Charge transfer with six strictly correlated electrons on 11 sites of a face-centred cubic lattice

A finite lattice model has six electrons, at most one per site. With coordinates in units of 1/√2, the sites are A (1,1,0), B (0,2,0), C (2,2,0), D (1,0,1), E (2,1,1), F (1,2,1), G (0,3,1), H (1,1,2), J (0,2,2), K (2,1,3), L (1,1,4). The Coulomb pair energy 100/r is rounded to w = 100, 71, 58, 50, 45, 41, 38, 35, 33 at squared distances r² = 1, 2, 3, 4, 5, 6, 7, 8, 9. For 0 ≤ x ≤ 0.7 the mean occupations are ρ = A 0.6, B 0.4, C 0.3 + x, D 0.6, E 0.8, F 1 − x, G 0.3, H 1 − x, J 0.8 − x, K 0.2 + x, L x. A plan is a mixture of configurations (lists of occupied sites) with these means, and V(x) is the least mean repulsion of any plan.

The pair energies are
    B   C   D   E   F   G   H   J   K   L
A 100 100 100 100 100  58  71  58  45  35
B      71  58  58 100 100  58  71  38  33
C          58 100 100  58  58  50  45  33
D             100  71  45 100  58  58  45
E                 100  50 100  58  71  45
F                     100 100 100  58  45
G                          58 100  41  38
H                             100 100  71
J                                  58  58
K                                     100

Lower bounds. For a potential u on the sites, let c be the least of repulsion minus summed u over the 462 configurations. Averaging over a plan gives V(x) ≥ c + Σ u_i ρ_i(x), a line of slope u_C + u_K + u_L − u_F − u_H − u_J. Each u below is optimal at the stated x, and a configuration that attains c is in brackets.
1. At x = 0, u = (207, 136, 157, 165, 236, 291, 115, 256, 182, 81, 0) has c = 1274 − 1308 = −34 (ABEFHJ) and Σuρ = 1256.8 − 491x, so V ≥ 1222.8 − 491x.
2. At x = 0.7, u = (146, 58, 107, 98, 182, 174, 0, 166, 53, 94, 14) has c = 1033 − 673 = 360 (ABCEHL) and Σuρ = 748.5 − 178x, so V ≥ 1108.5 − 178x.
3. Lines 1 and 2 cross at x ≈ 0.37, where u = (198, 111, 148, 151, 224, 244, 66, 226, 125, 80, 0) has c = 1116 − 1003 = 113 (ABEFHL) and Σuρ = 1083.2 − 367x, so V ≥ 1196.2 − 367x.
4. Lines 1 and 3 cross at x ≈ 0.21, where u = (207, 129, 157, 162, 233, 281, 87, 246, 154, 81, 0) has c = 1224 − 1207 = 17 (ACDFHJ) and Σuρ = 1199 − 443x, so V ≥ 1216 − 443x.
5. Lines 2 and 3 cross at x ≈ 0.46, where u = (149, 58, 99, 104, 177, 191, 9, 171, 64, 80, 0) has c = 1116 − 746 = 370 (ABEFHL) and Σuρ = 778.2 − 247x, so V ≥ 1148.2 − 247x.
6. Lines 1 and 4 cross at x ≈ 0.14, where u = (210, 136, 157, 168, 239, 291, 91, 256, 158, 81, 0) has c = 1274 − 1290 = −16 (ABEFHJ) and Σuρ = 1236.4 − 467x, so V ≥ 1220.4 − 467x.
7. Lines 3 and 4 cross at x ≈ 0.26, where u = (207, 116, 157, 159, 233, 265, 71, 243, 138, 81, 0) has c = 1116 − 1064 = 52 (ABEFHL) and Σuρ = 1155.4 − 408x, so V ≥ 1207.4 − 408x.
8. Lines 2 and 5 cross at x ≈ 0.58, where u = (151, 58, 107, 106, 187, 183, 0, 174, 58, 90, 10) has c = 1033 − 687 = 346 (ABCEHL) and Σuρ = 780.5 − 208x, so V ≥ 1126.5 − 208x.
9. Lines 4 and 6 cross at x ≈ 0.18, where u = (210, 132, 157, 168, 239, 287, 87, 252, 154, 81, 0) has c = 1116 − 1120 = −4 (ABEFHL) and Σuρ = 1222.4 − 455x, so V ≥ 1218.4 − 455x.
10. Lines 4 and 7 cross at x ≈ 0.25, where u = (207, 129, 157, 159, 233, 278, 84, 243, 151, 81, 0) has c = 1116 − 1090 = 26 (ABEFHL) and Σuρ = 1187.9 − 434x, so V ≥ 1213.9 − 434x.
11. Lines 3 and 7 cross at x ≈ 0.27, where u = (204, 113, 154, 156, 230, 251, 68, 232, 127, 81, 0) has c = 1116 − 1030 = 86 (ABEFHL) and Σuρ = 1112.6 − 375x, so V ≥ 1198.6 − 375x.
12. Lines 5 and 8 cross at x ≈ 0.56, where u = (151, 58, 100, 106, 180, 183, 0, 174, 58, 83, 3) has c = 1033 − 666 = 367 (ABCEHL) and Σuρ = 771.4 − 229x, so V ≥ 1138.4 − 229x.
13. Lines 5 and 12 cross at x ≈ 0.54, where u = (148, 57, 99, 103, 177, 190, 7, 171, 63, 80, 0) has c = 1116 − 743 = 373 (ABEFHL) and Σuρ = 774.2 − 245x, so V ≥ 1147.2 − 245x.

Upper bounds. At both ends, and wherever the highest line changes, a plan attains it:
x = 0: 0.3 BDEFHJ + 0.2 ACDFHJ + 0.2 AEFGHK + 0.1 ABEFHJ + 0.1 AEFGHJ + 0.1 CDEFHJ costs 0.3·1232 + 0.2·1224 + 0.2·1152 + 0.1·1274 + 0.1·1253 + 0.1·1253 = 1222.8.
Lines 1 and 6, x = 2.4/24 = 0.1: 0.2 ACDFHJ + 0.2 AEFGHK + 0.1 ABEFHJ + 0.1 AEFGHL + 0.1 BCDEHJ + 0.1 BDEFHJ + 0.1 BDEFJK + 0.1 CDEFHJ costs 0.2·1224 + 0.2·1152 + 0.1·1274 + 0.1·1071 + 0.1·1098 + 0.1·1232 + 0.1·1057 + 0.1·1253 = 1173.7.
Lines 6 and 9, x = 2/12 = 1/6: 0.2 ACDFHJ + 0.2 AEFGHK + 1/6 BCDEHJ + 1/6 BDEFJK + 0.1 AEFGHL + 1/15 ABEFHL + 1/15 CDEFHJ + 1/30 ACEFHJ costs 0.2·1224 + 0.2·1152 + (1/6)·1098 + (1/6)·1057 + 0.1·1071 + (1/15)·1116 + (1/15)·1253 + (1/30)·1295 = 34277/30.
Lines 9 and 4, x = 2.4/12 = 0.2: 0.2 AEFGHL + 0.2 BCDEHJ + 0.1 ACDFHJ + 0.1 ACEFHJ + 0.1 ADEFJK + 0.1 AEFGHK + 0.1 BCDFHK + 0.1 BDEFJK costs 0.2·1071 + 0.2·1098 + 0.1·1224 + 0.1·1295 + 0.1·1135 + 0.1·1152 + 0.1·1073 + 0.1·1057 = 1127.4.
Lines 4 and 10, x = 2.1/9 = 7/30: 7/30 AEFGHL + 7/30 BCDEHJ + 2/15 ADEFJK + 2/15 BCDFHK + 0.1 ACEFHJ + 1/15 ACDFJK + 1/15 AEFGHK + 1/30 BDEFJK costs (7/30)·1071 + (7/30)·1098 + (2/15)·1135 + (2/15)·1073 + 0.1·1295 + (1/15)·1059 + (1/15)·1152 + (1/30)·1057 = 33379/30.
Lines 10 and 7, x = 6.5/26 = 0.25: 0.25 BCDEHJ + 0.2 AEFGHL + 0.1 ACDFJK + 0.1 ADEFJK + 0.1 AEFGHK + 0.1 BCDFHK + 0.05 ABEFHL + 0.05 ACEFHJ + 0.05 CDEFJK costs 0.25·1098 + 0.2·1071 + 0.1·1059 + 0.1·1135 + 0.1·1152 + 0.1·1073 + 0.05·1116 + 0.05·1295 + 0.05·1085 = 1105.4.
Lines 7 and 11, x = 8.8/33 = 4/15: 4/15 BCDEHJ + 1/6 AEFGHL + 2/15 ACDFJK + 2/15 AEFGHK + 0.1 ABEFHL + 0.1 CDEFJK + 1/30 ACDFHK + 1/30 ADEFJK + 1/30 BCDFHK costs (4/15)·1098 + (1/6)·1071 + (2/15)·1059 + (2/15)·1152 + 0.1·1116 + 0.1·1085 + (1/30)·1164 + (1/30)·1135 + (1/30)·1073 = 1098.6.
Lines 11 and 3, x = 2.4/8 = 0.3: 0.2 AEFGHL + 0.2 BCDEHJ + 0.1 ABEFHL + 0.1 ACDFJK + 0.1 ACEGHK + 0.1 ADEFJK + 0.1 BCDFHK + 0.1 CDEFJK costs 0.2·1071 + 0.2·1098 + 0.1·1116 + 0.1·1059 + 0.1·1055 + 0.1·1135 + 0.1·1073 + 0.1·1085 = 1086.1.
Lines 3 and 5, x = 48/120 = 0.4: 0.3 ACEGHL + 0.2 ADEFJK + 0.2 BCDFHK + 0.1 ABEFHL + 0.1 BCDEJK + 0.1 CDEFJK costs 0.3·975 + 0.2·1135 + 0.2·1073 + 0.1·1116 + 0.1·952 + 0.1·1085 = 1049.4.
Lines 5 and 13, x = 1/2 = 0.5: 0.2 ACEGHL + 0.2 BCDEJK + 0.1 ABEFHL + 0.1 ACDFHK + 0.1 ACDFKL + 0.1 ACEGHK + 0.1 BDEFKL + 0.1 CDEFJK costs 0.2·975 + 0.2·952 + 0.1·1116 + 0.1·1164 + 0.1·993 + 0.1·1055 + 0.1·980 + 0.1·1085 = 1024.7.
Lines 13 and 12, x = 8.8/16 = 0.55: 0.25 BCDEJK + 0.15 ACDFKL + 0.15 ACEGHK + 0.15 ACEGHL + 0.15 BDEFKL + 0.1 ACEFHL + 0.05 ACDFHK costs 0.25·952 + 0.15·993 + 0.15·1055 + 0.15·975 + 0.15·980 + 0.1·1158 + 0.05·1164 = 1012.45.
Lines 12 and 8, x = 11.9/21 = 17/30: 7/30 BCDEJK + 0.2 ACDFKL + 0.2 ACEGHK + 2/15 BDEFKL + 0.1 ACEFHL + 0.1 ACEGHL + 1/30 BCDEHL costs (7/30)·952 + 0.2·993 + 0.2·1055 + (2/15)·980 + 0.1·1158 + 0.1·975 + (1/30)·988 = 30259/30.
Lines 8 and 2, x = 18/30 = 0.6: 0.2 ACDFKL + 0.2 ACEGHK + 0.2 BCDEJK + 0.1 ABCEHL + 0.1 ACEGHL + 0.1 BDEFKL + 0.1 CDEFKL costs 0.2·993 + 0.2·1055 + 0.2·952 + 0.1·1033 + 0.1·975 + 0.1·980 + 0.1·1029 = 1001.7.
x = 0.7: 0.3 BCDEKL + 0.2 ACDFKL + 0.2 ACEGHK + 0.1 ACEFKL + 0.1 ACEGHL + 0.1 BCDEJK costs 0.3·913 + 0.2·993 + 0.2·1055 + 0.1·1077 + 0.1·975 + 0.1·952 = 983.9.
Mixing neighbouring plans attains it in between, so V is exact throughout. Its greatest sag below its end-to-end chord is 36.89, and relative to that the largest gap was 51% with 2 lines, 21% with 3 or 4, 2.7% with 5, 2.0% with 6 or 7, 0.58% with 8 to 11 and 0.24% with 12.

At a kink two potentials are optimal, so their difference stops a combination of counts n from fluctuating:
x | slope | in every optimal plan
0.1 | −491 → −467 | n(ADE) − 8n(GJ) = −6
1/6 | −467 → −455 | n(BFGHJ) = 3
0.2 | −455 → −443 | 2n(DEFH) + n(AB) = 7
7/30 | −443 → −434 | n(DFGHJ) = 3
0.25 | −434 → −408 | n(BFGJ) = 2
4/15 | −408 → −375 | 3n(KL) − 8n(HJ) − 11n(F) = −16, and also n(FHJ) = 2
0.3 | −375 → −367 | 6n(L) + 5n(K) + 4n(BGJ) + n(D) − n(F) = 9, and also n(BGJKL) = 2
0.4 | −367 → −247 | 53n(KL) + 6n(DE) + 4n(AC) − 2n(H) − 4n(G) − 8n(J) = 61, and also n(HJ) = 1
0.5 | −247 → −245 | n(CEHKL) − n(G) = 3
0.55 | −245 → −229 | 5n(FG) + 4n(J) + n(BC) = 6, and also n(FGJ) = 1
17/30 | −229 → −208 | n(CEKL) = 3
0.6 | −208 → −178 | 9n(KL) + 5n(BCG) − 3n(DH) − 4n(F) = 16, and also n(DH) = 1
For any bias b between −367 and −247, V(x) − bx is least at x = 0.4.